Choosing N-representability conditions beyond P, Q and G: 8 electrons in 6 orbitals of the anion [CH-]=CO with its C2–C1–H4 angle at 80°

The anion C₂H₃O⁻ (SMILES [CH-]=CO, with its heavy atoms numbered from the left), with its C2–C1–H4 angle set to 80°. Bond lengths in Å: C1–C2 1.30; C1–H4 1.14. We keep 8 electrons in 6 localized RHF/cc-pVDZ orbitals, and freeze the other 16. Filled in the mean field: 1 = σ(C1–H4), 2 = p(O), 3 = π(C1–C2), 4 = sp(C1). Empty: 5 = π*(C1–C2), 6 = σ*(C1–H4).

H = Σ h_pq E_pq + ½ Σ (pq|rs)(E_pq E_rs − δ_qr E_ps), where E_pq = a_p†a_q + b_p†b_q, and a and b annihilate up and down electrons. Our bounds are for this finite model, defined by these rounded integrals, with h_pq = h_qp, (pq|rs) = (qp|rs) = (rs|pq) and all others zero. Repulsion integrals under 3 were replaced by their mean field. All energies are in millihartree.
h11 = −2940, h22 = −2373, h33 = −2544, h44 = −2602, h55 = −2364, h66 = −2260, h14 = −65, h16 = −213, h23 = −35, h25 = 48, h35 = −173, h46 = −76
(11|11) = 619, (11|22) = 233, (11|33) = 370, (11|44) = 398, (11|55) = 401, (11|66) = 590, (22|22) = 747, (22|33) = 260, (22|44) = 181, (22|55) = 262, (22|66) = 225, (33|33) = 459, (33|44) = 366, (33|55) = 459, (33|66) = 379, (44|44) = 590, (44|55) = 442, (44|66) = 454, (55|55) = 505, (55|66) = 430, (66|66) = 617
(13|13) = 14, (14|14) = 25, (15|15) = 15, (16|16) = 146, (23|23) = 3, (25|25) = 15, (34|34) = 23, (35|35) = 125, (36|36) = 10, (45|45) = 52, (46|46) = 43, (56|56) = 19
(11|14) = 21, (11|16) = −24, (11|23) = −8, (11|25) = −20, (11|35) = 65, (11|46) = 49, (22|14) = −13, (22|16) = −20, (22|23) = 9, (22|25) = 72, (22|35) = −53, (22|46) = 7, (33|14) = −9, (33|16) = 49, (33|25) = −22, (33|35) = −25, (33|46) = −3, (44|14) = 19, (44|16) = 107, (44|23) = −16, (44|25) = −29, (44|35) = 108, (44|46) = −7, (55|14) = 5, (55|16) = 80, (55|23) = −6, (55|25) = −26, (55|35) = 17, (55|46) = 5, (66|14) = 17, (66|16) = 9, (66|23) = −12, (66|25) = −23, (66|35) = 88, (66|46) = 37
(13|15) = 12, (13|34) = 4, (13|36) = 8, (13|45) = 12, (13|56) = 12, (14|16) = 18, (14|35) = 18, (14|46) = 26, (15|34) = 8, (15|36) = 10, (15|45) = 14, (15|56) = 15, (16|23) = −7, (16|25) = −11, (16|35) = 41, (16|46) = −5, (23|35) = −15, (24|34) = −4, (24|45) = −6, (25|35) = −9, (34|36) = 4, (34|45) = 31, (34|56) = 8, (35|46) = 8, (36|45) = 9, (36|56) = 13, (45|56) = 14

How cheaply can we bound the energy E of the lowest singlet to within 0.1? The variational 2-RDM (two-electron reduced density matrix) lower bound, or bootstrap, is a semidefinite program. Its unknowns are the one- and two-body moments (expectation values), and it minimizes ⟨H⟩ under conditions that the true state meets. The moments that it finds, the minimizer, need not be those of any state. They can be taken real, and averaged over spin rotations and the changes of orbitals' signs that leave H unchanged. We start with the sum rules ⟨N⟩ = 8, ⟨E_pq N⟩ = 8⟨E_pq⟩ and ⟨S²⟩ = 0, and with ⟨O†O⟩ ≥ 0 for every O that removes two electrons (the P condition), adds two (Q) or moves one (G). At each step we try further conditions, going on to larger ones, up to a limit, if none gains much. We shortlist them by their results, and from that list keep the cheapest that meets the target, or else the cheapest that gains at least nine tenths as much as the best.

For orbital 1, say, α1 = a1†a1, β1 = b1†b1, α1′ = 1 − α1, n1 = E11, m1 = 2 − n1, S1 is its spin, and z1, s1 and d1 project on zero, single and double occupation. A configuration lists the number of electrons in each orbital. The upper bound comes from a trial state, here the lowest singlet eigenvector, at −11443.059. Its main configurations, with their weights rounded down, are 222200 95.9%, 220220 2.4%, 022202 0.79%, 222020 0.23%, 121211 0.20%, 211220 0.07%. Numbers are computed in floating point unless they are called proved. Proved bounds are rounded outwards. Unproved energies and gains can be off by 1 in their last digit, as we round them so that they add up. Working uses the printed numbers, an expectation value given without working uses the unrounded moments, and a 0 may be a small number rounded.

Step 1. P, Q and G give −11445.104, which leaves a gap of 2.045. We show a few of the moments, rounded, in units of 10⁻⁴. We mostly pick ones that differ a lot from the trial state's, or that a test below depends on.
moment | meaning | trial state | minimizer
m1m3 | holes in σ(C1–H4) times holes in π(C1–C2) | 31 | 71
m1n5 | holes in σ(C1–H4) times electrons in π*(C1–C2) | 39 | 120
m1n6 | holes in σ(C1–H4) times electrons in σ*(C1–H4) | 356 | 414
n5n6 | electrons in π*(C1–C2) times electrons in σ*(C1–H4) | 39 | 149
E41² | a pair from σ(C1–H4) to sp(C1) | 55 | 80
E61² | a pair from σ(C1–H4) to σ*(C1–H4) | −1805 | −1891
E51E63 | electrons from σ(C1–H4) to π*(C1–C2) and from π(C1–C2) to σ*(C1–H4) | 11 | −382
Against the trial state, the minimizer changes the terms of H that move no electrons by +2.99. Among the others, it saves most on moving a pair from σ(C1–H4) to σ*(C1–H4) (−1.25), then two electrons from σ(C1–H4) and π(C1–C2) to π*(C1–C2) and σ*(C1–H4) (−1.08), then a pair from sp(C1) to σ*(C1–H4) (−0.96).
With K = n5 + n6 electrons excited, ⟨K(K − 1)⟩/⟨K⟩ would be 1 for double excitations alone. It is 1.03 in the trial state and 1.29 in the minimizer, whose excitations come in larger bunches.

Erdahl's T1 condition is ⟨O†O + OO†⟩ ≥ 0 for any sum O of products of three annihilators. The three-body terms cancel. T2 is like T1, but for products of a creator followed by two annihilators. The negative eigenvalues of the whole T1 matrix, over spin orbitals, add up to −255 in those units, with most weight on products of the orbitals 156 (15%), 456 (13%), 116 (10%) and 136 (9%). Those of T2 add up to −2039, led by 1†45 (4%), 5†16 (4%), 6†16 (4%) and 4†13 (4%).

To find the numbered tests, we scan thousands of simple inequalities at the minimizer, and pick a few that it breaks, favouring short ones with a large estimated gain.

(1) This tests the amplitude for moving a pair from σ(C1–H4) to sp(C1) with the T1 operators u = a1b1a6 and v = a4b4a6, writing (u,v) for ⟨u†v + vu†⟩.
(u,u) = ⟨α1β1α6 + α1′β1′α6′⟩ = ⟨½ n6 + z1 − ½ m1n6⟩ = ½(232) + 91 − ½(414) = 0
(v,v) = ⟨α4β4α6 + α4′β4′α6′⟩ = ⟨½ n6 + z4 − ½ m4n6⟩ = ½(232) + 44 − ½(103) = 108.5
(u,v) = ⟨a4†b4†b1a1⟩ = ⟨½ E41²⟩ = ½(80) = 40
For O = 4u − v, (O,O) = 16(0) + 108.5 − 8(40) = −211.5, which is impossible. The trial state gives 55.

(2) An odd number of electrons in σ(C1–H4), π(C1–C2) and σ*(C1–H4) leaves a net spin. With Y = m1 − m3 − n6 + 1 and T = S1 + S3 + S6, Y + 2Tz is odd, so its square is at least 1, and averaging over rotations gives 3Y² + 4T² ≥ 3.
⟨Y²⟩ = ⟨1 + 3 m1 − m3 − n6 + 2 z1 + 2 z3 + 2 d6 − 2 m1m3 − 2 m1n6 + 2 m3n6⟩ = 10000 + 3(212) − 561 − 232 + 2(91) + 2(259) + 2(107) − 2(71) − 2(414) + 2(75) = 9937
⟨T²⟩ = ⟨¾ s1 + ¾ s3 + ¾ s6 + 2 S1·S3 + 2 S1·S6 + 2 S3·S6⟩ = ¾(30) + ¾(42) + ¾(18) + 2(−21) + 2(−8) + 2(6) = 21.5
⟨3Y² + 4T² − 3⟩ = 3(9937) + 4(21.5) − 30000 = −103, which is impossible. The trial state gives 54.

Braces limit O to some orbitals. Three sets in braces give the orbitals for each of O's three factors. Doublet or quartet limits O to that spin. We can ask that a few orbitals have a positive reduced density matrix, with only the electron numbers and spins that the other orbitals can complete. Its higher moments are new unknowns, shared with any other condition on those orbitals.
A condition's cost is its number of Lagrange multipliers: one for an equation or inequality, and r(r + 1)/2 for each spin block with r rows, which makes 2034 for P, Q and G. Its least eigenvalue is that of its matrix at the current minimizer, in the moments' units, with a row for each distinct product of operators. Its gain is the rise in the bound when we add it and solve again. A density matrix has a row for each allowed state. Higher moments are chosen to make the least eigenvalue as large as possible, even where kept conditions share them.
To search for good orbitals for a type of condition, we estimate the gains of many choices, solve with up to three of the most promising, and list the best. Other candidates may just take the orbitals of a numbered test. In all we solve with 14 conditions, and list 7.
condition | cost | least eigenvalue | gain
density matrix of {1,4} | 15 | −2.6 | 0.059
T1 on {1,4,6} | 37 | −16 | 0.515
quartet T2 on {3,5,6}†{1,6}{3,6} | 45 | −8.8 | 0.246
density matrix of {1,3,6} | 91 | −0.66 | 0.208
density matrix of {1,4,6} | 91 | −2.0 | 0.854
doublet T1 on {3,6}{1,4,5}{1,4,5} | 171 | −19 | 0.629
T2 on {3,5}†{1,4,6}{1,4,6} | 192 | −23 | 0.573
We keep the density matrix of {1,4,6}, and the gap falls to 1.191.

Step 2.
moment | meaning | trial state | minimizer
d5 | π*(C1–C2) doubly occupied | 285 | 301
m1n5 | holes in σ(C1–H4) times electrons in π*(C1–C2) | 39 | 126
n5n6 | electrons in π*(C1–C2) times electrons in σ*(C1–H4) | 39 | 143
E61² | a pair from σ(C1–H4) to σ*(C1–H4) | −1805 | −1872
E31E65 | electrons from σ(C1–H4) to π(C1–C2) and from π*(C1–C2) to σ*(C1–H4) | −193 | −274
⟨K(K − 1)⟩/⟨K⟩ is 1.30, against 1.03 in the trial state.

The negative eigenvalues of T1 add up to −204, led by 156 (22%), 356 (12%), 136 (10%) and 456 (10%). Those of T2 add up to −1654, led by 5†35 (5%), 5†56 (4%), 6†56 (4%) and 5†15 (4%).

(3) This tests the amplitude for moving two electrons from σ(C1–H4) and π*(C1–C2) to π(C1–C2) and σ*(C1–H4) with the T1 operators u = a1b5a6, v = a1a5b6 and w = a3a6b6.
(u,u) = ⟨α1β5α6 + α1′β5′α6′⟩ = ⟨½ m1 − ¼ m1n5 − ¼ m1n6 + ¼ n5n6 − ⅓ S1·S5 + ⅓ S1·S6 − ⅓ S5·S6⟩ = 4
(v,v) = ⟨α1α5β6 + α1′α5′β6′⟩ = ⟨½ m1 − ¼ m1n5 − ¼ m1n6 + ¼ n5n6 + ⅓ S1·S5 − ⅓ S1·S6 − ⅓ S5·S6⟩ = 18
(w,w) = ⟨α3α6β6 + α3′α6′β6′⟩ = ⟨½ m3 + d6 − ½ m3n6⟩ = 333
(u,v) = ⟨−a5†b6†b5a6⟩ = ⟨⅔ S5·S6⟩ = −5
(u,w) = ⟨−a3†b6†b5a1⟩ = ⟨−⅓ E31E65 − ⅙ E61E35⟩ = 55
(v,w) = ⟨a3†a6†a5a1⟩ = ⟨⅙ E31E65 − ⅙ E61E35⟩ = −82
For O = 3u − 2v − w, (O,O) = 9(4) + 4(18) + 333 − 12(−5) − 6(55) + 4(−82) = −157, which is impossible. The trial state gives 115. Mixing in 157/272 ≈ 58% of the trial state would repair it, so alone it can close at most that much of the gap.

(4) The spin of σ(C1–H4) can couple to π*(C1–C2) only while that holds one electron, and S1·S5 is −¾ in a singlet and ¼ in a triplet. So S1·S5 ≤ ¼ s5.
⟨¼ s5 − S1·S5⟩ = ¼(18) − 9 = −4.5, which is impossible. The trial state gives 2. So alone it can close at most 4.5/6.5 ≈ 69% of the gap.

We solve with 13 conditions, and list 7.
condition | cost | least eigenvalue | gain
(3) alone | 1 | – | 0.031
(4) alone | 1 | – | 0.010
density matrix of {1,5} | 15 | −2.2 | 0.010
quartet T2 on {3,5,6}†{1,5,6}{3,5,6} | 171 | −19 | 0.269
doublet T1 on {3,5}{1,4,6}{1,4,6} | 171 | −20 | 0.182
T2 on {3,5}†{1,6}{3,5} | 172 | −29 | 0.228
T1 on {3,5}{1,4,6}{1,4,6} | 192 | −20 | 0.182
We keep quartet T2 on {3,5,6}†{1,5,6}{3,5,6}, and the gap falls to 0.922.

Step 3.
moment | meaning | trial state | minimizer
m1n5 | holes in σ(C1–H4) times electrons in π*(C1–C2) | 39 | 82
n5n6 | electrons in π*(C1–C2) times electrons in σ*(C1–H4) | 39 | 106
E61² | a pair from σ(C1–H4) to σ*(C1–H4) | −1805 | −1858
E41n5 | an electron from σ(C1–H4) to sp(C1), times electrons in π*(C1–C2) | −24 | −40
E51E63 | electrons from σ(C1–H4) to π*(C1–C2) and from π(C1–C2) to σ*(C1–H4) | 11 | −56

The negative eigenvalues of T1 add up to −98, led by 156 (14%), 455 (13%), 355 (12%) and 356 (8%). Those of T2 add up to −893, led by 4†13 (5%), 3†46 (4%), 1†15 (4%) and 4†35 (4%).

(5) This tests the amplitude for moving an electron from σ(C1–H4) to sp(C1) with the T1 operators u = a1b5a6, v = b1a5a6, w = b4a5a6 and x = a4b5a6.
(u,u) = ⟨α1β5α6 + α1′β5′α6′⟩ = ⟨½ m1 − ¼ m1n5 − ¼ m1n6 + ¼ n5n6 − ⅓ S1·S5 + ⅓ S1·S6 − ⅓ S5·S6⟩ = 10
(v,v) = ⟨β1α5α6 + β1′α5′α6′⟩ = ⟨½ m1 − ¼ m1n5 − ¼ m1n6 + ¼ n5n6 − ⅓ S1·S5 − ⅓ S1·S6 + ⅓ S5·S6⟩ = 9
(w,w) = ⟨β4α5α6 + β4′α5′α6′⟩ = ⟨½ m4 − ¼ m4n5 − ¼ m4n6 + ¼ n5n6 − ⅓ S4·S5 − ⅓ S4·S6 + ⅓ S5·S6⟩ = 12
(x,x) = ⟨α4β5α6 + α4′β5′α6′⟩ = ⟨½ m4 − ¼ m4n5 − ¼ m4n6 + ¼ n5n6 − ⅓ S4·S5 + ⅓ S4·S6 − ⅓ S5·S6⟩ = 22
(u,v) = ⟨−a1†b5†b1a5⟩ = ⟨⅔ S1·S5⟩ = 4
(u,w) = ⟨−a5†b4†b5a1⟩ = ⟨−⅙ E41n5 − ⅓ E51E45⟩ = 5
(u,x) = ⟨−a4†a1 + a4†a1β5 + a4†a1α6⟩ = ⟨−½ E41 + ⅓ E41n5 + ⅙ E41n6 + ⅙ E51E45 − ⅙ E61E46⟩ = −9
(v,w) = ⟨−b4†b1 + b4†b1α5 + b4†b1α6⟩ = ⟨−½ E41 + ⅓ E41n5 + ⅓ E41n6 + ⅙ E51E45 + ⅙ E61E46⟩ = −8
(v,x) = ⟨−a4†b5†b1a5⟩ = ⟨−⅙ E41n5 − ⅓ E51E45⟩ = 5
(w,x) = ⟨−a4†b5†b4a5⟩ = ⟨⅔ S4·S5⟩ = −3
For O = 4u − 4v − 3w + 2x, (O,O) = 16(10) + 16(9) + 9(12) + 4(22) − 32(4) − 24(5) + 16(−9) + 24(−8) − 16(5) − 12(−3) = −128, which is impossible. The trial state gives 103.

We solve with 20 conditions, and list 11.
condition | cost | least eigenvalue | gain
density matrix of {1,5} | 15 | −0.23 | 0.001
T2 on {1,3}†{1}{5,6} | 46 | −1.3 | 0.008
quartet T2 on {1,3,4,5,6}†{1,6}{5,6} | 120 | −2.8 | 0.083
doublet T1 on {3,5}{1,4,6}{1,4,6} | 171 | −8.1 | 0.068
T2 on {3,5}†{1,6}{3,5} | 172 | −2.1 | 0.011
T1 on {2,3,4,5} | 220 | −2.4 | 0.012
T1 on {1,4,5,6} | 220 | −3.1 | 0.009
T1 on {1,6}{5,6}{1,3,4,6} | 238 | −6.1 | 0.039
density matrices of {1,3,4}, {1,4,5} and {3,4,6} | 273 | −1.1 | 0.178
quartet T2 on {1,3,4}†{1,4,5,6}{3,4,5,6} | 465 | −8.9 | 0.360
density matrix of {1,3,4,6} | 507 | −0.68 | 0.372
The last addition has cut the gain of T2 on {3,5}†{1,6}{3,5} from 0.228 to 0.011. We keep quartet T2 on {1,3,4}†{1,4,5,6}{3,4,5,6}, and the gap falls to 0.562.

Step 4.
moment | meaning | trial state | minimizer
n5 | electrons in π*(C1–C2) | 599 | 616
m3n6 | holes in π(C1–C2) times electrons in σ*(C1–H4) | 37 | 55
n5n6 | electrons in π*(C1–C2) times electrons in σ*(C1–H4) | 39 | 67
E53² | a pair from π(C1–C2) to π*(C1–C2) | −3110 | −3140
E61² | a pair from σ(C1–H4) to σ*(C1–H4) | −1805 | −1826
Against the trial state, the minimizer changes the terms of H that move no electrons by +1.21. Among the others, it saves most on moving a pair from π(C1–C2) to π*(C1–C2) (−0.36), then a pair from σ(C1–H4) to σ*(C1–H4) (−0.31), then two electrons from σ(C1–H4) and π(C1–C2) to π*(C1–C2) and σ*(C1–H4) (−0.30).

The negative eigenvalues of T1 add up to −59, led by 455 (18%), 355 (16%), 356 (12%) and 146 (10%). Those of T2 add up to −441, led by 5†16 (6%), 3†45 (6%), 3†35 (5%) and 6†56 (5%).

We solve with 12 conditions, and list 6.
condition | cost | least eigenvalue | gain
T2 on {1,6}†{3,5}{4,6} | 172 | −2.0 | 0.006
quartet T2 on {1,4,6}†{1,4,5,6}{3,4,5,6} | 465 | −1.9 | 0.147
density matrix of {1,3,4,6} | 507 | −0.14 | 0.126
density matrix of {1,3,5,6} | 507 | −0.27 | 0.221
doublet T1 on {1,6}{1,3,4,5}{3,4,5,6} | 528 | −5.5 | 0.074
T1 on {1,6}{1,3,4,5}{3,4,5,6} | 573 | −5.5 | 0.074
We keep the density matrix of {1,3,5,6}, and the gap falls to 0.341.

Step 5.
moment | meaning | trial state | minimizer
m3m4 | holes in π(C1–C2) times holes in sp(C1) | 5 | 12
m3n6 | holes in π(C1–C2) times electrons in σ*(C1–H4) | 37 | 45
n5n6 | electrons in π*(C1–C2) times electrons in σ*(C1–H4) | 39 | 55
E61² | a pair from σ(C1–H4) to σ*(C1–H4) | −1805 | −1821
E61E53 | electrons from σ(C1–H4) to σ*(C1–H4) and from π(C1–C2) to π*(C1–C2) | −785 | −802

The negative eigenvalues of T1 add up to −32, led by 455 (17%), 355 (15%), 356 (12%) and 146 (10%). Those of T2 add up to −292, led by 6†56 (5%), 5†16 (5%), 3†45 (5%) and 4†35 (5%).

T2′ extends T2 by letting each of its two squares add its own single annihilators, on any of the same orbitals, to O.
We solve with 26 conditions, and list 12. From a long list like this one we also drop some at random, but never the best of all.
condition | cost | least eigenvalue | gain
density matrix of {1,4,5} | 91 | −0.23 | 0.057
T2 on {1,6}†{3,5}{4,6} | 172 | −0.84 | 0.003
quartet T2 on {1,4,6}†{1,4,5,6}{3,4,5,6} | 465 | −1.2 | 0.075
density matrix of {1,4,5,6} | 507 | −0.35 | 0.170
doublet T1 on {1,6}{1,3,4,5}{3,4,5,6} | 528 | −2.5 | 0.021
T1 on {1,6}{1,3,4,5}{3,4,5,6} | 573 | −2.5 | 0.021
T2′ on {2,3,4} | 606 | −0.13 | 0.000
T1 on {1,3,4,5,6} | 875 | −3.3 | 0.031
doublet T1 on {1,4,6}{3,4,5}{1,2,3,5,6} | 1431 | −4.8 | 0.053
T2′ on {1,2,3,4,5}†{5,6}{3,5,6} | 1498 | −1.4 | 0.061
all of T1 | 2695 | −5.0 | 0.126
T2′ on {1,2,4,6}†{3,4,5}{3,4,5,6} | 2928 | −4.3 | 0.057
We keep the density matrix of {1,4,5,6}, and the gap falls to 0.171.

Step 6. The unit is now 10⁻⁵.
moment | meaning | trial state | minimizer
m3 | holes in π(C1–C2) | 5361 | 5396
n5 | electrons in π*(C1–C2) | 5989 | 6035
n6 | electrons in σ*(C1–H4) | 2101 | 2135
E61² | a pair from σ(C1–H4) to σ*(C1–H4) | −18053 | −18153
E61E53 | electrons from σ(C1–H4) to σ*(C1–H4) and from π(C1–C2) to π*(C1–C2) | −7848 | −7991

The negative eigenvalues of T1 add up to −73, led by 356 (29%), 156 (23%), 166 (8%) and 335 (7%). Those of T2 add up to −1034, led by 6†56 (5%), 3†45 (5%), 5†35 (5%) and 3†35 (5%).

The Brillouin conditions are ⟨[H, E_pq]⟩ = 0, which holds in any eigenstate.
We solve with 7 conditions, and list 6.
condition | cost | least eigenvalue | gain
Brillouin conditions | 15 | – | 0.000
density matrix of {3,4,5,6} | 507 | −0.54 | 0.036
quartet T2 on {1,2,3,4,5,6}†{1,4,5,6}{3,4,5,6} | 1830 | −14 | 0.041
doublet T1 | 2485 | −13 | 0.025
all of T1 | 2695 | −13 | 0.025
T2′ on {1,3,4,5,6}†{3,4,5,6}{1,3,4,5,6} | 9790 | −33 | 0.063
We keep T2′ on {1,3,4,5,6}†{3,4,5,6}{1,3,4,5,6}, and the gap falls to 0.108.

Step 7.
moment | meaning | trial state | minimizer
m1 | holes in σ(C1–H4) | 1920 | 1941
n6 | electrons in σ*(C1–H4) | 2101 | 2127
S3·S5 | spin correlation of π(C1–C2) and π*(C1–C2) | −121 | −127
E61² | a pair from σ(C1–H4) to σ*(C1–H4) | −18053 | −18132
E61E53 | electrons from σ(C1–H4) to σ*(C1–H4) and from π(C1–C2) to π*(C1–C2) | −7848 | −8007
Against the trial state, the minimizer changes the terms of H that move no electrons by +0.282. Among the others, it saves most on moving a pair from σ(C1–H4) to σ*(C1–H4) (−0.115), then two electrons from σ(C1–H4) and π(C1–C2) to π*(C1–C2) and σ*(C1–H4) (−0.114), then two electrons from σ(C1–H4) and p(O) to π*(C1–C2) and σ*(C1–H4) (−0.049).

The negative eigenvalues of T1 add up to −7, led by 166 (49%), 156 (12%), 266 (10%) and 116 (7%). Those of T2 add up to −314, led by 1†15 (5%), 4†26 (4%), 2†26 (4%) and 1†16 (4%).

We solve with 5 conditions, and list 4.
condition | cost | least eigenvalue | gain
density matrix of {2,3,5,6} | 507 | −0.17 | 0.020
quartet T2 on {1,2,3,4,5,6}†{1,4,5,6}{3,4,5,6} | 1830 | −1.5 | 0.002
doublet T1 | 2485 | −2.4 | 0.001
all of T1 | 2695 | −2.4 | 0.001
We keep the density matrix of {2,3,5,6}, and the gap falls to 0.088.

These seven additions cost 12038, and meet the target. Leaving out each addition in turn would lose 0.000, 0.000, 0.000, 0.074, 0.022, 0.055 and 0.020. So quartet T2 on {1,3,4}†{1,4,5,6}{3,4,5,6}, the costliest that the target can spare, could now be dropped, which would save 465 and leave a gap of 0.088. For comparison, P, Q and G would leave 0.621 with all of T1 at a cost of 2695, or 0.020 with all of T2′ at a cost of 30201.

For the conditions that we kept, the Lagrange multipliers write H as a constant plus terms with nonnegative expectation values (a sum-of-squares certificate, too long to print). Rounding them and the trial state, checking in exact arithmetic and rounding the result outwards proves −11443.148 ≤ E ≤ −11443.059.
Evaluating the certificate in the trial state shows where the remaining gap is, rounded so as to add up: 0.001 in P, 0.008 in Q, 0.051 in G, 0.005 in the density matrix of {1,3,5,6}, 0.002 in the density matrix of {1,4,5,6}, 0.016 in T2′ on {1,3,4,5,6}†{3,4,5,6}{1,3,4,5,6} and 0.005 in the density matrix of {2,3,5,6}. The other conditions have under 0.001 each.